A one-dimensional cluster ABC with contact forces

The real line holds one particle A of mass 3, one particle B of mass 2 and a fixed centre C. H = Σpᵢ²/2mᵢ + Σgᵢⱼδ(xᵢ − xⱼ) over three pairs (ħ = 1), where g(AB) = −2, g(AC) = −1 and g(BC) = −1. Is ABC stable, and where is the bottom E of its spectrum?

Decimal bounds, including those on the margin of stability, are rounded outwards (lower ones down, upper ones up). Percentages come from the printed bounds.

A pair of reduced mass μ has the cusp exp(−κ|x|), with κ = −μg: κ(AB) = 2 × 6/5 = 12/5, κ(AC) = 1 × 3 = 3 and κ(BC) = 1 × 2 = 2. So AB is bound at −½ × 12/5 × 2 = −12/5, AC is bound at −½ × 3 × 1 = −3/2 and BC is bound at −½ × 2 × 1 = −1.

Share each particle's kinetic energy equally among its attractive pairs (two for A, two for B), which then have reduced masses μ(AB) = 12/5, μ(AC) = 6 and μ(BC) = 4. That gives E ≥ −Σμg²/2 = −49/5 = −9.8000.

Barta: E is at least the least Hψ/ψ of any positive ψ. The product ψ of the three cusps cancels every δ, and decays in each gap at the rate a = Σκ of the pairs spanning it. With vᵢ = −∂ᵢ ln ψ/mᵢ, the three orderings up to reflection have
ordering | a | v | Hψ/ψ = −Σ½mv² | probability
ABC | 27/5, 5 | −9/5, 1/5, 0 | −243/50 − 1/25 = −49/10 | 11/37
ACB | 27/5, 22/5 | −9/5, 0, 11/5 | −243/50 − 121/25 = −97/10 | 25/74
BAC | 22/5, 5 | −11/5, −1/5, 0 | −121/25 − 3/50 = −49/10 | 27/74
The least value, in ACB, proves E ≥ −97/10 = −9.7000. The probabilities go as 1/Πa, and averaging gives E ≤ −2413/370 ≤ −6.5216.

The v need not be a gradient. Squaring ∂ᵢ + mᵢvᵢ proves E ≥ −max Σ½mv² whenever the separation speeds of two neighbours, before and after their exchange, add up to at least −2g: 4 for AB, 2 for AC and 2 for BC. The centre C keeps v = 0. The optimum rounds to this, with v reversed and negated in mirror images.
ordering | v | Σ½mv²
ABC | −2.12, −0.16, 0 | 6.7672
ACB | −1.51, 0, 1.84 | 6.80575
BAC | −2.53, −0.49, 0 | 6.76105
In ACB, for instance, AC has 1.51 + 0.49 = 2 with CAB and CB has 1.84 + 0.16 = 2 with ABC. Hence E ≥ −6.80575.

For an upper bound, let the rate in a gap depend freely on the two groups that it separates: a = 5.4 for A–BC, 4.3 for B–AC and 5.7 for C–AB.
ordering | probability, rounded to sum to 1 | v | Σ½mv² | contacts Σga
ABC | 0.2792 | −1.8, −0.15, 0 | 4.883 | −10.8 − 5.7 = −16.5
ACB | 0.3701 | −1.8, 0, 2.15 | 9.483 | −5.4 − 4.3 = −9.7
BAC | 0.3507 | −2.15, −7/15, 0 | 4.949 | −8.6 − 5.7 = −14.3
The unrounded entries give E ≤ −6.6032, and sums of 3, 8 and 24 such functions give −6.6302, −6.6771 and −6.6904 (0.66 s).

Against E ≤ −6.6904, relative gaps are 46% for shared kinetic energy, 45% for Barta and 1.4% for the unrounded v, whose bound is −6.7825 (7 ms). Uncertified, the optimum's multipliers (and the trial state) give probability 0.447 (0.407) to ACB, 0.308 (0.328) to BAC and 0.245 (0.265) to ABC, while ⟨δ⟩ is 3.12 (3.07) for AB, 4.04 (4.01) for AC and 3.28 (3.24) for BC.

Thresholds are −12/5 for C + AB, −3/2 for B + AC and −1 for A + BC. So ABC is stable, by at least 4.2904 and at most 4.3825, against C + AB.